Raising a lower bound a few operators at a time: one C–C π bond and one C–N σ bond of the molecule CC1=C(O)N1C, with one electron removed

The molecule C₄H₇NO (SMILES CC1=C(O)N1C, with its heavy atoms numbered from the left). Bond lengths in Å: C2–C3 1.29; C3–N 1.46. We keep 4 electrons in 4 atom-centred combinations of RHF/6-31G orbitals, and freeze the other 42. They are 1 = sp(C3→N), 2 = sp(N→C3), 3 = p(C2), 4 = p(C3).

Let a_p and b_p remove an up and a down electron from orbital p, and E_pq = a_p†a_q + b_p†b_q. Then H = Σ h_pq E_pq + ½ Σ (pq|rs) (E_pq E_rs − δ_qr E_ps) is defined by these rounded integrals, with h_pq = h_qp and (pq|rs) = (qp|rs) = (rs|pq). Any others are set to zero. That can drop small repulsion integrals, apart from their mean field, which we add to h. With that and the rounding, this H is only a model of the active space. Energies are in millihartree.
h11 = −1848, h22 = −1791, h33 = −1396, h44 = −1614, h12 = −459, h13 = −1, h14 = −4, h23 = −4, h34 = −176
(11|11) = 786, (11|22) = 488, (11|33) = 338, (11|44) = 610, (22|22) = 874, (22|33) = 319, (22|44) = 365, (33|33) = 615, (33|44) = 341, (44|44) = 632
(12|12) = 13, (14|14) = 62, (24|24) = 2, (34|34) = 6
(11|12) = 19, (11|34) = −9, (22|13) = 2, (22|24) = 2, (22|34) = 2, (33|34) = −4, (44|34) = −7
(14|23) = 2, (14|24) = 2

Here we take one electron away, and keep the same orbitals and geometry.

E₀ is the lowest energy of this finite-basis H for 3 electrons with total spin 1/2. ⟨H⟩ is linear in the moments γ_pq = ⟨E_pq⟩ and Γ(pq|rs) = ⟨E_pq E_rs⟩ − δ_qr γ_ps, the spin-free one- and two-electron reduced density matrices (RDMs). As H is real, we can take the state to be real, with γ_pq = γ_qp and Γ(pq|rs) = Γ(rs|pq) = Γ(qp|sr). Minimizing ⟨H⟩ over all values of the moments that meet a chosen set of necessary conditions is a semidefinite program, and gives a lower bound (the variational 2-RDM method, or bootstrap).

Our operators are the excitations E_pq, the triplet excitations M_pq = √6 b_p†a_q, the singlet pairs S_pq = b_q a_p + b_p a_q, the triplet pairs T_pq = √6 a_q a_p, the hole pairs S† and T†, and c_p = √2 a_p and c†. The square roots only clear fractions. Averaging a state over all directions of its spin leaves γ and Γ unchanged, so we always do so, for trial states too. Then γ and Γ determine the averages of our operators' products. Normal ordering gives
⟨E_pq†E_rs⟩ = δ_pr γ_qs + Γ(qp|rs)
⟨M_pq†M_rs⟩ = 3δ_pr γ_qs − Γ(qp|rs) − 2Γ(qs|rp)
⟨S_pq†S_rs⟩ = Γ(pr|qs) + Γ(ps|qr)
⟨T_pq†T_rs⟩ = Γ(pr|qs) − Γ(ps|qr)
⟨c_p†c_q⟩ = γ_pq

The N-representability conditions that we impose are:
- Sum rules, two for the number of electrons and one for the total spin: Σ γ_pp = 3, Σ_r Γ(pq|rr) = 2γ_pq and Σ Γ(pq|qp) = 0.
- Box bounds: 0 ≤ γ_pp ≤ 2, 0 ≤ Γ(pp|qq) ≤ 4, and any other γ is within ±1 and Γ within ±2.
- ⟨A†A⟩ ≥ 0 for each single operator A above.
- The square O†O has ⟨O†O⟩ ≥ 0 for every real combination O of the operators in a chosen basis, so that their moment matrix ⟨A†B⟩ is positive semidefinite. It has a block for each type of operator, and the constant 1 counts as type E. Complete blocks give the P (S, T), Q (S†, T†) and G (E, M) conditions.

This H is small enough to diagonalize, so we do that first. To make a trial state, we take the main kets of the exact lowest state, and optimize and round their amplitudes. This trial state, which we don't normalize, gives an upper bound. In its kets, pq creates the singlet pair a_p†b_q† + a_q†b_p†, pp creates a_p†b_p†, and a lone p creates a_p†.
ψ = 100|12 3⟩ + 87|11 3⟩ + 87|12 4⟩ + 79|22 3⟩ + 77|22 4⟩ + 64|11 4⟩ + 5|14 2⟩ − 4|44 3⟩
Its energy is U ≈ −4778.690, and its correlation energy, counted from the determinant of its most occupied natural orbitals, is 20. The orbitals hold 0.99, 1.01, 0.58 and 0.42 electrons. By the gap we mean U minus the lower bound, and by a gain or loss a rise or fall of the lower bound. We also solve with complete blocks beforehand, and use that bound and E₀ to judge our progress and decide when to stop.

We start with these operators in the basis:
Complete blocks: S†, T†
The bound is then −5228.

At each step we look for single operators or small groups that would rule out the current minimizer, and shortlist them, mainly by cheap estimates that use ψ. We try each candidate by solving again, and keep the one that raises the bound most per operator. Those that we show or work through are picked afterwards: the winner, and a sample that favours large gains and violations. Choices are made before rounding, and ties or very near ties are broken arbitrarily. Gains, losses and computed bounds follow from the rounded gaps, so a very small gain or loss shows as zero. Moments, matrix entries, weights and other diagnostics are each rounded from unrounded values, so they can disagree in the last digits, or show as zero when small. Numbers are computed in floating point unless they are called proved. Proved bounds are rounded outwards, and the windows between them come from the printed numbers, as do percentages. By the minimizer we mean the optimal moments, taken near their analytic centre if they aren't unique.

The dual solution is a certificate: it writes ⟨H⟩ as the bound plus nonnegative terms, such as weighted squares. A term's slack is its value in ψ, so the slacks add up to the gap and show where the bound, or ψ, falls short. In a tight certificate, an operator's square can therefore have a large weight only if the operator nearly annihilates ψ. A certificate's split into squares isn't unique, so squares that we quote in different places can come from different splits.

Step 1. The gap is 449. We try 22 candidates, and show 12.
Slack in each block or other part of the certificate, leaving out any that rounds to zero: box bounds 233, single operators 101, S† 69, T† 46.
Terms with most slack, taking at most one from each block: 292(1 − γ34) has 149; the square of S44† + 0.95 S11† + 0.72 S22† − 0.14 S34† + … with weight 10 has 49; the square of M31 with weight 19 has 40.
(a) The minimizer has Γ(12|22) = 0.75 (0.50 in ψ; coefficient 0 in ⟨H⟩), Γ(22|22) = 0 (0.42 in ψ), γ11 = 0.70 (0.99 in ψ), γ12 = 1, γ22 = 0.94 and Γ(12|21) = 0.32. For O = E21 − E22,
⟨O†O⟩ = [γ11 + Γ(12|21)] + [γ22 + Γ(22|22)] − 2[γ12 + Γ(12|22)] = 1.02 + 0.94 − 3.50 = −1.54, against 0.06 in ψ.
Adding E21 and E22 would constrain γ12, whose box-bound term has slack 6. They gain 112.
(b) The minimizer has Γ(14|23) = −1.11 (0.01 in ψ; coefficient 4 in ⟨H⟩, counting every term with this moment) and Γ(14|24) = 0.69 (−0.01 in ψ; coefficient 4 in ⟨H⟩). For A = M13, B = M14 and C = M42,
⟨A†A⟩ = 3γ33 − 2Γ(11|33) − Γ(13|31) = 0.41
⟨A†B⟩ = 3γ34 − 2Γ(11|34) − Γ(13|41) = 2.76, ⟨B†B⟩ = 3γ44 − 2Γ(11|44) − Γ(14|41) = 1.55
⟨A†C⟩ = −Γ(13|24) − 2Γ(14|23) = 1.91, ⟨B†C⟩ = −3Γ(14|24) = −2.08, ⟨C†C⟩ = 3γ22 − 2Γ(22|44) − Γ(24|42) = 1.26
So O = A − 0.9B − 0.8C has ⟨O†O⟩ = −8.5, against 1.6 in ψ.
Adding M13, M14 and M42 would constrain γ34, whose box-bound term has slack 149. They gain 76.
Gains from other candidates: E12 and E43 → 55; E43 and E44 → 96; M11, M31 and M32 → 49; M13 and M24 → 60; S12 and S22 → 93; S12 and S44 → 29; S14 and S44 → 3; T13 and T24 → 69; T14 and T23 → 107; c3 and c4 → 89.
We keep E21 and E22. The operator E21 − E22 takes an electron from the antibonding combination of sp(C3→N) and sp(N→C3), φ1 − φ2 (where φ_p is orbital p), which holds only 0.019 electrons. So its square averages to only 0.055 in ψ, against 1.6 for E21 alone. The new certificate has E21 in the square of E22 − 0.84 E21, with weight 117, and its cross terms with E21 supply −196 of the coefficient −918 of γ12 in ⟨H⟩.

Step 2. The gap is 337. We try 22 candidates, and show 8.
Slack by part: box bounds 179, single operators 32, E 7, S† 69, T† 50.
Terms with most slack: 318(1 − γ34) has 162; the square of S11† + 0.4 S12† + 0.36 S44† + 0.32 S22† + … with weight 53 has 47; the square of T23† + 0.3 T13† − 0.28 T14† + 0.17 T24† + … with weight 31 has 33.
(a) The minimizer has γ34 = 1 (0.49 in ψ; coefficient −352 in ⟨H⟩), γ33 = 0.63 and γ44 = 0.58. For O = c3 − c4,
⟨O†O⟩ = γ33 + γ44 − 2γ34 = 0.63 + 0.58 − 2.00 = −0.79, against 0.019 in ψ.
Adding c3 and c4 would constrain γ34, whose box-bound term has slack 162. They gain 104.
(b) The minimizer has Γ(13|22) = −1.25 (0.00 in ψ; coefficient 4 in ⟨H⟩), γ11 = 0.87, γ12 = 0.95, γ22 = 0.92, Γ(12|21) = 0.74, Γ(12|22) = 0.39, Γ(12|31) = 0.44, Γ(13|31) = −0.58 and Γ(22|22) = 0.21. For O = E31 + 0.9 E22 − 0.6 E21,
⟨O†O⟩ = [γ11 + Γ(13|31)] + 0.81[γ22 + Γ(22|22)] + 0.36[γ11 + Γ(12|21)] + 1.8Γ(13|22) − 1.2Γ(12|31) − 1.08[γ12 + Γ(12|22)] = 0.29 + 0.92 + 0.58 − 2.25 − 0.53 − 1.45 = −2.44, against 0.82 in ψ.
Adding E31 gains 4. The new minimizer satisfies this square mainly by moving Γ(13|22) from −1.25 to −0.30.
(c) The minimizer has Γ(12|34) = 1.94 (0.52 in ψ; coefficient 0 in ⟨H⟩), Γ(14|32) = −1.06 (−0.25 in ψ; coefficient 4 in ⟨H⟩), Γ(11|33) = 1.00, Γ(22|44) = 0.89 and Γ(24|42) = −0.53. For O = T13 − T24,
⟨O†O⟩ = [Γ(11|33) − Γ(13|31)] + [Γ(22|44) − Γ(24|42)] − 2[Γ(12|34) − Γ(14|32)] = 1.58 + 1.42 − 6.00 = −3.00, against 0.03 in ψ.
Adding T13 and T24 gains 45.
Gains from other candidates: E13 → 4; E24 → 0; E34 → 33; E41 → 2; T14 and T23 → 97.
We keep c3 and c4. The operator c3 − 1.2 c4 takes an electron from the antibonding combination of p(C2) and p(C3), φ3 − 1.2φ4, which holds only 0.003 electrons. So its square averages to only 0.0069 in ψ, against 0.58 for c3 alone. The new certificate has c3 in the square of c4 − 0.94 c3, with weight 178, and its cross terms with c3 supply −335 of the coefficient −352 of γ34 in ⟨H⟩.

If a square averages to −v at the minimizer, forcing it up to zero should raise the bound by about kv²/2, where k is its stiffness. A new operator often gains more than that, since it allows other squares too. One extra solve gives the stiffness of every square: 1/k = gᵀ(∇²Φ)⁻¹g, where g is the gradient of that average with respect to the independent moments, and Φ = −μ Σ log det is the interior-point solver's barrier, summed over the blocks and scalar inequalities, at the central path's point with μ = gap/200. These estimates can be a poor guide, so we leave them out at steps where box bounds account for much of the gap.

Step 3. The gap is 232.6. We try 24 candidates, and show 8.
Terms with most slack: the square of S11† + 0.69 S44† + 0.13 S12† + 0.07 S22† + … with weight 24 has 44; the square of T23† + 0.63 T24† − 0.15 T14† + 0.12 T34† + … with weight 8.5 has 20; 45Γ(11|11) has 18.
(a) The minimizer has Γ(34|43) = −0.66 (0.00 in ψ; coefficient 6 in ⟨H⟩), Γ(12|43) = 0.99 (0.45 in ψ; coefficient 0 in ⟨H⟩), γ11 = 0.79, γ33 = 0.75 and Γ(12|21) = 0.79. For O = E43 − 0.5 E21,
⟨O†O⟩ = [γ33 + Γ(34|43)] + 0.25[γ11 + Γ(12|21)] − Γ(12|43) = 0.09 + 0.40 − 0.99 = −0.50, against 0.53 in ψ.
Adding E43 would give the enlarged matrix the lowest eigenvalue −0.56, whose eigenvector's square has stiffness 65, which suggests a gain of 10. It gains 6.6.
(b) The minimizer has Γ(12|23) = 1.41 (0.00 in ψ; coefficient 0 in ⟨H⟩), Γ(13|22) = −1.37 (0.00 in ψ; coefficient 4 in ⟨H⟩), Γ(11|22) = 0.79, Γ(22|33) = 0 and Γ(23|32) = 0. For O = T12 − T23,
⟨O†O⟩ = [Γ(11|22) − Γ(12|21)] + [Γ(22|33) − Γ(23|32)] − 2[Γ(12|23) − Γ(13|22)] = 0.00 + 0.00 − 5.56 = −5.56, against 0.84 in ψ.
Adding T12 and T23 would give eigenvalue −2.8 and stiffness 3.0, so we expect 12. They gain 4.7.
(c) The minimizer has Γ(22|33) = 0 (0.56 in ψ) and Γ(12|33) = 0.77 (0.57 in ψ; coefficient 0 in ⟨H⟩). For A = E21, B = E22 and C = E33,
⟨A†A⟩ = γ11 + Γ(12|21) = 1.59
⟨A†B⟩ = γ12 + Γ(12|22) = 1.24, ⟨B†B⟩ = γ22 + Γ(22|22) = 0.96
⟨A†C⟩ = Γ(12|33) = 0.77, ⟨B†C⟩ = Γ(22|33) = 0, ⟨C†C⟩ = γ33 + Γ(33|33) = 0.75
So O = A − B − 0.8C has ⟨O†O⟩ = −0.68, against 0.41 in ψ.
Adding E33 would give eigenvalue −0.26 and stiffness 1900, so we expect 64. It gains 59.1.
Gains from other candidates: E32 → 1.3; E34 → 12.9; M21 and M22 → 61.6; S11 and S44 → 30.1; T14 and T23 → 34.7.
We keep E33, which counts the electrons in p(C2). The new certificate has E33 in the square of E22 − 0.91 E21 + 0.4 E33, with weight 166.

Step 4. The gap is 173.5. We try 22 candidates, and show 10.
Slack by part: box bounds 12, single operators 49, E 29, S† 58, T† 24, c 2.
Terms with most slack: the square of S11† + 0.49 S44† + 0.24 S22† + 0.23 S12† + … with weight 33 has 44; the square of E22 − 0.91 E21 + 0.4 E33 with weight 166 has 29; the square of T23† + 0.46 T24† + 0.36 T13† − 0.08 T12† + … with weight 20 has 18.
(a) The minimizer has Γ(12|43) = 0.96 (0.45 in ψ; coefficient 0 in ⟨H⟩) and Γ(22|34) = 0.06 (0.50 in ψ; coefficient 4 in ⟨H⟩). For A = E43, B = E21 and C = E22,
⟨A†A⟩ = γ33 + Γ(34|43) = 0.31
⟨A†B⟩ = Γ(12|43) = 0.96, ⟨B†B⟩ = γ11 + Γ(12|21) = 1.66
⟨A†C⟩ = Γ(22|34) = 0.06, ⟨B†C⟩ = γ12 + Γ(12|22) = 1.23, ⟨C†C⟩ = γ22 + Γ(22|22) = 0.99
So O = A − 0.8B + 0.7C has ⟨O†O⟩ = −1.0, against 0.62 in ψ.
Adding E43 would give eigenvalue −0.46 and stiffness 44, so we expect 4.7. It gains 4.8.
(b) The minimizer has Γ(11|22) = 0.83 (0.59 in ψ) and Γ(11|11) = 0 (0.40 in ψ). For A = E11, B = E22, C = E33 and D = E21,
⟨A†A⟩ = γ11 + Γ(11|11) = 0.83
⟨A†B⟩ = Γ(11|22) = 0.83, ⟨B†B⟩ = γ22 + Γ(22|22) = 0.99
⟨A†C⟩ = Γ(11|33) = 0.83, ⟨B†C⟩ = Γ(22|33) = 0.31, ⟨C†C⟩ = γ33 + Γ(33|33) = 0.83
⟨A†D⟩ = Γ(11|12) = 0.39, ⟨B†D⟩ = γ12 + Γ(12|22) = 1.23, ⟨C†D⟩ = Γ(12|33) = 0.71, ⟨D†D⟩ = γ11 + Γ(12|21) = 1.66
So O = A − B − 0.8C + 0.7D has ⟨O†O⟩ = −1.3, against 0.69 in ψ.
Adding E11 would give eigenvalue −0.41 and stiffness 710, so we expect 60. It gains 39.8.
Gains from other candidates: E24 → 0.3; E32 → 1.5; E34 → 10.1; M21 and M22 → 26.6; S11, S12 and S44 → 41.3; T12 and T23 → 3.6; T13 and T24 → 12.4; c2 → 3.4.
We keep E11, which counts the electrons in sp(C3→N).

Step 5. The gap is 133.7. We try 24 candidates.
The off-diagonal moments that lower the minimizer's energy most, relative to ψ, are γ34 = 0.66 (0.49 in ψ; coefficient −352 in ⟨H⟩), Γ(14|14) = −0.55 (−0.01 in ψ; coefficient 62 in ⟨H⟩), Γ(34|44) = 1.12 (0.00 in ψ; coefficient −14 in ⟨H⟩) and Γ(13|22) = −1.55 (0.00 in ψ; coefficient 4 in ⟨H⟩).
As a check, we then solve for each operator not yet in block E, with these gains: the constant → 2.6; E12 → 42.0; E13 → 3.7; E14 → 2.1; E23 → 2.7; E24 → 2.0; E31 → 3.8; E32 → 2.3; E34 → 14.6; E41 → 1.9; E42 → 2.4; E43 → 12.9; E44 → 2.6.
And for each not yet in block c: c1 → 0.0; c2 → 2.4.
The best of these is also the best of our candidates. We keep E12, which moves an electron from sp(N→C3) to sp(C3→N). The operator E12 − E11 takes an electron from the antibonding combination of sp(N→C3) and sp(C3→N), φ2 − φ1, which holds only 0.019 electrons. So its square averages to only 0.058 in ψ, against 1.6 for E12 alone. The new certificate has E12 in the square of E11 − 0.69 E12 − 0.55 E22 + 0.43 E21 + …, with weight 57.

Step 6. The gap is 91.7. We try 22 candidates, and show 10.
Terms with most slack: the square of S11† + 0.71 S44† + 0.22 S22† + 0.2 S12† + … with weight 22 has 46; the square of S14 with weight 60 has 10.
(a) The minimizer has Γ(34|44) = 1.11 (0.00 in ψ; coefficient −14 in ⟨H⟩), Γ(33|44) = 0.09, Γ(34|43) = −0.09 and Γ(44|44) = 0. For O = S34 − S44,
⟨O†O⟩ = [Γ(33|44) + Γ(34|43)] + 2Γ(44|44) − 4Γ(34|44) = 0.00 + 0.00 − 4.44 = −4.44, against less than 0.01 in ψ.
Adding S34 and S44 would give eigenvalue −2.2 and stiffness 3.6, so we expect 8.7. They gain 4.2.
(b) The minimizer has Γ(14|14) = −0.75 (−0.01 in ψ; coefficient 62 in ⟨H⟩) and Γ(11|11) = 0.41. For O = S44 + 0.8 S11,
⟨O†O⟩ = 2Γ(44|44) + 1.28Γ(11|11) + 3.2Γ(14|14) = 0.00 + 0.52 − 2.40 = −1.88, against 0.48 in ψ.
Adding S11 and S44 would give eigenvalue −1.1 and stiffness 130, so we expect 79. They gain 33.4.
(c) The minimizer has Γ(34|34) = −0.95 (0.00 in ψ; coefficient 6 in ⟨H⟩), Γ(33|33) = 0 and Γ(33|34) = −0.02. For O = S44 − 0.8 S34 + 0.6 S33,
⟨O†O⟩ = 2Γ(44|44) + 0.64[Γ(33|44) + Γ(34|43)] + 0.72Γ(33|33) − 3.2Γ(34|44) + 2.4Γ(34|34) − 1.92Γ(33|34) = 0.00 + 0.00 + 0.00 − 3.55 − 2.28 + 0.04 = −5.79, against less than 0.01 in ψ.
Adding S33, S34 and S44 would give eigenvalue −2.9 and stiffness 6.5, so we expect 27. They gain 9.6.
Gains from other candidates: E24 → 0.2; E34 → 11.0; E34 and E43 → 12.1; E34, E43 and E44 → 17.5; E43 → 11.1; c1 → 1.4; c2 → 3.7.
We keep S11 and S44. The new certificate has S11 in the square of S44 + 0.39 S11, with weight 36, and its cross terms with S11 supply 57 of the coefficient 62 of Γ(14|14) in ⟨H⟩.

Step 7. The gap is 58.3. We try 28 candidates, and show 8.
Slack by part: single operators 11, E 9, S 4, S† 21, T† 12, c 1.
(a) The minimizer has Γ(34|44) = 1.26 (0.00 in ψ; coefficient −14 in ⟨H⟩), Γ(33|44) = 0.01, Γ(34|43) = −0.01 and Γ(44|44) = 0.07. For O = S34 − S44,
⟨O†O⟩ = [Γ(33|44) + Γ(34|43)] + 2Γ(44|44) − 4Γ(34|44) = 0.00 + 0.14 − 5.04 = −4.90, against less than 0.01 in ψ.
Adding S34 would give eigenvalue −2.5 and stiffness 14, so we expect 44. It gains 7.6.
(b) The minimizer has Γ(12|34) = 1.13 (0.52 in ψ; coefficient 0 in ⟨H⟩) and Γ(22|34) = −0.17 (0.50 in ψ; coefficient 4 in ⟨H⟩). For A = E34, B = E21 and C = E22,
⟨A†A⟩ = γ44 + Γ(34|43) = 0.45
⟨A†B⟩ = Γ(12|34) = 1.13, ⟨B†B⟩ = γ11 + Γ(12|21) = 1.66
⟨A†C⟩ = Γ(22|34) = −0.17, ⟨B†C⟩ = γ12 + Γ(12|22) = 1.46, ⟨C†C⟩ = γ22 + Γ(22|22) = 1.31
So O = A − 0.9B + 0.7C has ⟨O†O⟩ = −1.7, against 0.31 in ψ.
Adding E34 would give eigenvalue −1.0 and stiffness 54, so we expect 27. It gains 14.2.
(c) The minimizer has Γ(34|34) = −1.02 (0.00 in ψ; coefficient 6 in ⟨H⟩) and Γ(33|33) = 0. For O = S33 + S44,
⟨O†O⟩ = 2Γ(33|33) + 2Γ(44|44) + 4Γ(34|34) = 0.00 + 0.14 − 4.08 = −3.94, against less than 0.01 in ψ.
Adding S33 would give eigenvalue −2.0 and stiffness 33, so we expect 66, except that a gain can't exceed the gap. It gains 7.2.
Gains from other candidates: E13 → 1.2; E43 → 13.6; M33, M34 and M44 → 4.2; M34 and M43 → 3.4; S24 → 0.3.
We keep E34, which moves an electron from p(C3) to p(C2). The operator E34 − 0.8 E33 takes an electron from the antibonding combination of p(C3) and p(C2), φ4 − 0.8φ3, which holds only 0.004 electrons. So its square averages to only 0.0056 in ψ, against 0.42 for E34 alone. The new certificate has E34 in the square of E22 − 0.9 E21 − 0.3 E12 + 0.12 E34 − 0.05 E33 + …, with weight 66.

Step 8. The gap is 44.1. We try 26 candidates, and show 12.
Terms with most slack: the square of S14 with weight 59 has 10; the square of E22 − 0.85 E21 − 0.48 E11 + 0.21 E33 + … with weight 177 has 7.
(a) The minimizer has Γ(24|43) = 0.72 (0.00 in ψ; coefficient 0 in ⟨H⟩), γ44 = 0.45, Γ(24|42) = −0.43 and Γ(34|43) = 0.00. For O = E24 − 0.7 E34,
⟨O†O⟩ = [γ44 + Γ(24|42)] + 0.49[γ44 + Γ(34|43)] − 1.4Γ(24|43) = 0.02 + 0.22 − 1.01 = −0.77, against 0.42 in ψ.
Adding E24 would give eigenvalue −0.91 and stiffness 5.0, so we expect 2.1. It gains 4.1.
(b) The minimizer has Γ(12|13) = 0.35 (0.00 in ψ; coefficient 0 in ⟨H⟩), Γ(14|14) = −0.16 (−0.01 in ψ; coefficient 62 in ⟨H⟩), Γ(11|11) = 0.42, Γ(22|33) = 0.47, Γ(23|32) = −0.19, Γ(24|34) = 0.06 and Γ(44|44) = 0.06. For O = S23 − 0.8 S11 − 0.8 S44,
⟨O†O⟩ = [Γ(22|33) + Γ(23|32)] + 1.28Γ(11|11) + 1.28Γ(44|44) − 3.2Γ(12|13) − 3.2Γ(24|34) + 2.56Γ(14|14) = 0.28 + 0.54 + 0.08 − 1.12 − 0.19 − 0.41 = −0.82, against 0.76 in ψ.
Adding S23 would give eigenvalue −0.35 and stiffness 2.2, so we expect 0.1. It gains 0.1.
(c) The minimizer has Γ(11|12) = 0.519 (0.485 in ψ; coefficient 38 in ⟨H⟩), Γ(11|22) = 0.65 (0.59 in ψ), Γ(12|21) = 0.65 (0.59 in ψ; coefficient 13 in ⟨H⟩) and γ11 = 1.002. For O = M21 + 0.8 M11,
⟨O†O⟩ = [3γ11 − 2Γ(11|22) − Γ(12|21)] + 0.64[3γ11 − 3Γ(11|11)] − 4.8Γ(11|12) = 1.06 + 1.12 − 2.49 = −0.31, against 0.009 in ψ.
Adding M11 and M21 would give eigenvalue −0.20 and stiffness 260, so we expect 5.2. They gain 8.0.
Gains from other candidates: E13 → 1.9; E14 → 4.5; E14 and E23 → 6.9; E23 → 2.1; E43 → 2.1; S12 → 0.0; S13 → 0.5; S13 and S14 → 3.2; c2 → 4.2.
We keep E14, which moves an electron from p(C3) to sp(C3→N). The new certificate has E14 in the square of E22 − 0.9 E14 − 0.75 E21 + 0.17 E11 + …, with weight 4.0, and its cross terms with E14 supply −1.2 of the coefficient −8 of γ14 in ⟨H⟩.

Step 9. The gap is 39.6. We try 26 candidates, and show 14.
(a) The minimizer has Γ(11|12) = 0.517 (0.485 in ψ; coefficient 38 in ⟨H⟩), Γ(11|22) = 0.65 (0.59 in ψ), Γ(12|21) = 0.65 (0.59 in ψ; coefficient 13 in ⟨H⟩), γ11 = 1.000 and Γ(11|11) = 0.42. For O = M21 + 0.8 M11,
⟨O†O⟩ = [3γ11 − 2Γ(11|22) − Γ(12|21)] + 0.64[3γ11 − 3Γ(11|11)] − 4.8Γ(11|12) = 1.05 + 1.11 − 2.48 = −0.32, against 0.009 in ψ.
Adding M11 and M21 would give eigenvalue −0.20 and stiffness 250, so we expect 5.0. They gain 7.6.
(b) The minimizer has γ23 = 0.60 (0.00 in ψ; coefficient −8 in ⟨H⟩), Γ(22|23) = 0.33 (0.00 in ψ; coefficient 0 in ⟨H⟩), γ22 = 1.00, γ33 = 0.54, Γ(22|22) = 0.34 and Γ(23|32) = −0.15. For O = E23 − 0.6 E22,
⟨O†O⟩ = [γ33 + Γ(23|32)] + 0.36[γ22 + Γ(22|22)] − 1.2[γ23 + Γ(22|23)] = 0.39 + 0.48 − 1.12 = −0.25, against 0.82 in ψ.
Adding E23 would give eigenvalue −0.68 and stiffness 13, so we expect 3.0. It gains 2.4.
(c) The minimizer has Γ(22|22) = 0.34 (0.42 in ψ) and Γ(22|33) = 0.47 (0.56 in ψ). For A = E22, B = E21, C = E33 and D = 1,
⟨A†A⟩ = γ22 + Γ(22|22) = 1.340
⟨A†B⟩ = γ12 + Γ(12|22) = 1.4674, ⟨B†B⟩ = γ11 + Γ(12|21) = 1.653
⟨A†C⟩ = Γ(22|33) = 0.467, ⟨B†C⟩ = Γ(12|33) = 0.489, ⟨C†C⟩ = γ33 + Γ(33|33) = 0.54
⟨A†D⟩ = γ22 = 0.999, ⟨B†D⟩ = γ12 = 0.969, ⟨C†D⟩ = γ33 = 0.541, ⟨D†D⟩ = 1
So O = A − 0.7B + 0.2C − 0.4D has ⟨O†O⟩ = −0.016, against 0.031 in ψ.
Adding the constant would give eigenvalue −0.015 and stiffness 17000, so we expect 1.9. It gains 3.9.
Gains from other candidates: E13 → 2.0; E32 → 0.2; E43 → 2.1; E44 → 3.9; M11 and M22 → 3.2; S12 → 0.0; S13 → 0.0; S33 → 0.3; T12 and T23 → 0.3; c1 → 0.8; c1 and c2 → 1.1.
We keep the constant.

Step 10. The gap is 35.7. We try 25 candidates, and show 12.
Slack by part: single operators 9.7, E 6.1, S 3.7, S† 10.4, T† 4.2, c 1.6.
(a) The minimizer has Γ(11|12) = 0.505 (0.485 in ψ; coefficient 38 in ⟨H⟩), Γ(11|22) = 0.64 (0.59 in ψ), Γ(12|21) = 0.64 (0.59 in ψ; coefficient 13 in ⟨H⟩), γ11 = 1.002 and Γ(11|11) = 0.40. For O = M21 + 0.8 M11,
⟨O†O⟩ = [3γ11 − 2Γ(11|22) − Γ(12|21)] + 0.64[3γ11 − 3Γ(11|11)] − 4.8Γ(11|12) = 1.086 + 1.156 − 2.424 = −0.182, against 0.009 in ψ.
Adding M11 and M21 would give eigenvalue −0.10 and stiffness 700, so we expect 3.5. They gain 5.4.
(b) The minimizer has Γ(14|34) = −0.19 (0.00 in ψ; coefficient 0 in ⟨H⟩) and γ14 = 0.18 (0.00 in ψ; coefficient −8 in ⟨H⟩). For A = E14, B = E43, C = E33 and D = 1,
⟨A†A⟩ = γ44 + Γ(14|41) = 0.08
⟨A†B⟩ = Γ(14|34) = −0.19, ⟨B†B⟩ = γ33 + Γ(34|43) = 0.54
⟨A†C⟩ = Γ(14|33) = 0.07, ⟨B†C⟩ = Γ(33|34) = −0.07, ⟨C†C⟩ = γ33 + Γ(33|33) = 0.54
⟨A†D⟩ = γ14 = 0.18, ⟨B†D⟩ = γ34 = 0.50, ⟨C†D⟩ = γ33 = 0.54, ⟨D†D⟩ = 1
So O = A + 0.9B + 0.6C − 0.8D has ⟨O†O⟩ = −0.51, against 0.26 in ψ.
Adding E43 would give eigenvalue −0.27 and stiffness 8.7, so we expect 0.3. It gains 3.1.
(c) The minimizer has Γ(13|13) = 0.55 (0.00 in ψ; coefficient 0 in ⟨H⟩) and Γ(33|33) = 0. For O = S33 − 0.7 S11,
⟨O†O⟩ = 2Γ(33|33) + 0.98Γ(11|11) − 2.8Γ(13|13) = 0.00 + 0.39 − 1.54 = −1.15, against 0.39 in ψ.
Adding S33 would give eigenvalue −0.85 and stiffness 0.91, so we expect 0.3. It gains 0.5.
Gains from other candidates: E13 → 1.9; E23 → 2.4; E24 → 0.4; E31 → 0.2; E41 → 0.6; M11 and M22 → 3.8; S12 and S33 → 1.2; T12, T13 and T24 → 2.7; c1 and c2 → 1.0.
We keep E43, which moves an electron from p(C2) to p(C3). The new certificate has E43 in the square of E33 + 0.78 E43 + 0.27 E12 − 1.48 + …, with weight 52, and its cross terms with E43 supply −118 of the coefficient −352 of γ34 in ⟨H⟩.

Step 11. The gap is 32.6. We try 24 candidates, and show 6.
Off the diagonal, the energy is lowered most by Γ(14|41) = −0.39 (−0.21 in ψ; coefficient 62 in ⟨H⟩), Γ(14|14) = −0.09 (−0.01 in ψ; coefficient 62 in ⟨H⟩) and γ23 = 0.62 (0.00 in ψ; coefficient −8 in ⟨H⟩).
add | lowest eigenvector of the enlarged matrix | eigenvalue −v | eigenvector's square in ψ | k | kv²/2 | gain
E23 | 0.7 E23 + 0.6 E14 − 0.3 E22 − 0.2 E11 + … | −0.59 | 0.23 | 16 | 2.8 | 2.5
E32 | 0.6 E32 − 0.6 E33 − 0.3 E12 + 0.3 E34 + … | −0.47 | 0.46 | 1.0 | 0.1 | 0.3
M11, M21 | 0.8 M21 + 0.6 M11 | −0.11 | 0.007 | 710 | 4.3 | 7.0
S12, S33 | 0.7 S33 − 0.5 S11 + 0.5 S12 − 0.09 S44 | −1.6 | <0.01 | 0.30 | 0.4 | 0.9
S33 | 0.8 S33 − 0.6 S11 − 0.1 S44 | −0.77 | 0.26 | 0.82 | 0.2 | 0.7
c1, c2 | 0.6 c3 − 0.5 c2 + 0.5 c1 − 0.4 c4 | −0.80 | 0.059 | 5.7 | 1.8 | 1.0
We keep M11 and M21. The operator M11 + M21 puts an electron into the bonding combination of sp(C3→N) and sp(N→C3), φ1 + φ2, which already holds 1.98 electrons. So its square averages to only 0.064 in ψ, against 1.8 for M11 alone. The new certificate has M11 in the square of M21 + 0.83 M11, with weight 68.

Step 12. The gap is 25.63. We try 36 candidates, and show 9.
Slack by part: single operators 10.2, E 3.5, M 0.5, S 2.3, S† 7.7, T† 1.3, c 0.1.
Terms with most slack: the square of S14 with weight 57 has 10; the square of S13† + 0.98 S24† + 0.83 S34† − 0.49 S11† + … with weight 1.1 has 7.
add | eigenvector | −v | in ψ | k | kv²/2 | gain
E13 | 0.6 E13 − 0.6 E14 + 0.3 E22 + 0.2 E11 + … | −0.63 | 0.12 | 11 | 2.2 | 2.33
E23 | 0.7 E23 + 0.6 E14 − 0.2 E22 − 0.2 E11 + … | −0.84 | 0.15 | 8.7 | 3.1 | 2.41
E31 | 0.7 E33 + 0.5 E43 + 0.3 E31 − 0.2 E11 + … | −0.057 | 0.084 | 5.3 | 0.01 | 0.13
M12 | 0.7 M11 − 0.6 M12 + 0.3 M21 | −0.059 | 0.0031 | 550 | 1.0 | 3.89
M14 | 0.8 M21 + 0.6 M11 + 0.1 M14 | −0.015 | 0.020 | 1100 | 0.12 | 0.31
S13 | S44 − 0.2 S13 + 0.1 S11 | −0.012 | 0.021 | 50 | <0.01 | 0.01
S14 | 0.7 S14 − 0.7 S44 − 0.1 S11 | −0.10 | 0.10 | 7.5 | 0.04 | 0.03
T12, T13 | 0.8 T12 − 0.6 T13 | −1.1 | 0.35 | 0.9 | 0.54 | 0.30
T12, T13, T24 | 0.6 T12 − 0.6 T13 + 0.5 T24 | −1.7 | 0.05 | 2.2 | 3.2 | 2.90
We keep M12, which moves an electron from sp(N→C3) to sp(C3→N) and flips its spin. To see why M12 and M11 go together, note that M12|22 3⟩ = M11|12 3⟩. These kets have amplitudes 79 and 100 in ψ, so they cancel in M12 − 0.79 M11. Its square averages to 0.013 in ψ, against 1.3 for M12 alone. The new certificate has M12 in the square of M11 − 0.62 M12 + 0.59 M21, with weight 96, and its cross terms with M12 supply −355 of the coefficient −918 of γ12 in ⟨H⟩.

Step 13. The gap is 21.74. We try 35 candidates, and show 6.
Off the diagonal, the energy is lowered most by Γ(14|41) = −0.42 (−0.21 in ψ; coefficient 62 in ⟨H⟩), γ23 = 0.51 (0.00 in ψ; coefficient −8 in ⟨H⟩) and Γ(14|14) = −0.06 (−0.01 in ψ; coefficient 62 in ⟨H⟩).
add | eigenvector | −v | in ψ | k | kv²/2 | gain
E23 | 0.7 E23 + 0.6 E14 − 0.3 E22 − 0.2 E11 + … | −0.82 | 0.17 | 8.7 | 2.9 | 2.54
M13 | 0.7 M13 − 0.6 M12 + 0.3 M11 − 0.3 M21 | −1.3 | 0.37 | 0.28 | 0.24 | 0.19
M23 | 0.6 M12 + 0.6 M23 − 0.4 M11 + 0.3 M21 | −1.1 | 0.36 | 0.30 | 0.18 | 0.20
M31 | 0.8 M12 − 0.5 M11 − 0.2 M31 + 0.1 M21 | −0.036 | 0.068 | 10 | 0.01 | 0.04
M43 | 0.7 M12 − 0.5 M11 − 0.4 M43 + 0.2 M21 | −0.46 | 0.35 | 0.60 | 0.06 | 0.23
M44 | 0.8 M12 − 0.4 M11 + 0.4 M44 + 0.3 M21 | −0.21 | 0.15 | 28 | 0.62 | 9.03
We keep M44, which flips the spin in p(C3).

In tables, O combines the new operators, and perhaps some already in the basis, so that its square has a negative average at the minimizer.

Steps 14 to 20, showing only what we keep:
step | gap | add | O | ⟨O†O⟩ | in ψ | gain
14 | 12.71 | E23 | E14 + E23 | −1.1 | 0.01 | 2.61
15 | 10.10 | E32 | E33 − 0.9 E34 − 0.7 E32 | −0.63 | 0.39 | 3.40
16 | 6.70 | E41 | E14 + 0.5 E23 + 0.4 E41 + 0.3 E32 − 0.2 E12 − 0.2 E21 | −0.090 | 0.32 | 1.01
17 | 5.69 | E31 | E31 − 0.7 E32 − 0.6 E23 | −0.50 | 0.18 | 0.60
18 | 5.09 | E13 | E13 − 0.8 E14 | −0.29 | 0.031 | 0.34
19 | 4.75 | E24 | E14 + 0.9 E24 − 0.8 E31 + 0.6 E32 | −0.14 | 0.040 | 0.31
20 | 4.44 | E42 | E41 − E42 − 0.8 E24 + 0.6 E23 | −0.30 | 0.043 | 0.75

With 24 operators added, the bound is −4782.38 and the gap is 3.69. We stop here to keep the program small.

To judge what completing one block would gain, we can add up kv²/2 over the negative eigenvectors that it would have at the last minimizer:
block | lowest eigenvalue | Σ kv²/2 | gain
E | 0 | 0 | 0.00
M | −0.032 | 0.37 | 1.55
S | −0.024 | 0.17 | 0.94
T | −0.017 | 0.11 | 0.23
Completing every block, which gives all of P, Q and G, would leave a gap of 1.113. Adding the T1 and T2 conditions as well, ⟨O†O + OO†⟩ ≥ 0 for every cubic O, would leave 0.094.

Every eigenstate is also stationary, with ⟨[H, E_pq]⟩ = 0, which is linear in the same moments.
This is what the most violated of these conditions would have gained at step 7, where the gap was 58.3 and our choice gained 14.2:
condition | value at the minimizer | gain
⟨[H, E12]⟩ = 0 | 19 | 0.1
⟨[H, E13]⟩ = 0 | −291 | 2.0
⟨[H, E23]⟩ = 0 | 364 | 1.3
⟨[H, E24]⟩ = 0 | 57 | 0.1
⟨[H, E34]⟩ = 0 | −299 | 3.0
Imposing them for all p and q gains 4.5 at that step, 0.05 with the final basis, and 0.000 with complete blocks.

A cheaper search takes the candidate with the highest score per operator at each step, without trying the others. Let −v be the lowest eigenvalue that the candidate's block would have at the minimizer, and s the average in ψ of that eigenvector's square. To offset the factors √6, we divide the violations in blocks M, T and T† by 3 before comparing them. From the same start, each score picks up to 13 operators, and stops sooner if it finds no candidate that fits. These are its picks, and the gap after each:
By the violation v: S14 and S44 → 446; S11 → 407; S33 → 391; S34 → 261.8; S22 → 199.0; S12 → 146.3; S13 → 118.7; S23 → 68.8; S24 → 58.2; E13 and E24 → 50.0; E23 → 44.5.
By the relative violation v/(v + s): T12 and T34 → 446; T14 → 444; T23 → 337; T24 → 318; T13 → 214.3; S33 and S44 → 212.0; S34 → 190.0; S14 → 189.5; S23 → 182.1; S11 → 144.9; S22 → 117.7.
By their product v²/(v + s): S14 and S44 → 446; S11 → 407; S33 → 391; S34 → 261.8; S22 → 199.0; S12 → 146.3; S13 → 118.7; S23 → 68.8; S24 → 58.2; E13 and E24 → 50.0; E23 → 44.5.
The search above left 32.6 after 13 operators.

The sum-of-squares certificate for the conditions that we chose, rounded to rational numbers and verified in exact arithmetic, proves E₀ ≥ −4782.38. These are some of its main squares:
weight | operator | slack
185 | E11 + 0.69 E21 − 0.66 E22 − 0.66 E33 + … | 0.21
101 | E22 − E33 + 0.57 E34 − 0.55 E43 + … | 0.15
94 | M11 + 0.61 M21 − 0.6 M12 − 0.11 M44 | 0.78
57 | E34 + 0.74 E43 + 0.09 E24 − 0.76 + … | 0.50
12 | S12† + 0.76 S11† + 0.45 S22† + 0.1 S44† + … | 0.12
7.7 | E41 + 0.86 E31 − 0.85 E42 − 0.77 E32 + … | 0.33
Note that E22|22 3⟩ = E21|12 3⟩. These kets have amplitudes 79 and 100 in ψ, so they cancel in E22 − 0.79 E21. Its square averages to 0.081 in ψ, against 1.4 for E22 alone.

With the trial state, we have proved −4782.38 ≤ E₀ ≤ −4778.69, a window of 3.69, or 18% of ψ's correlation energy. Our earlier diagonalization gave E₀ ≈ −4778.77, so the lower bound is off by 3.61 and the upper by 0.08.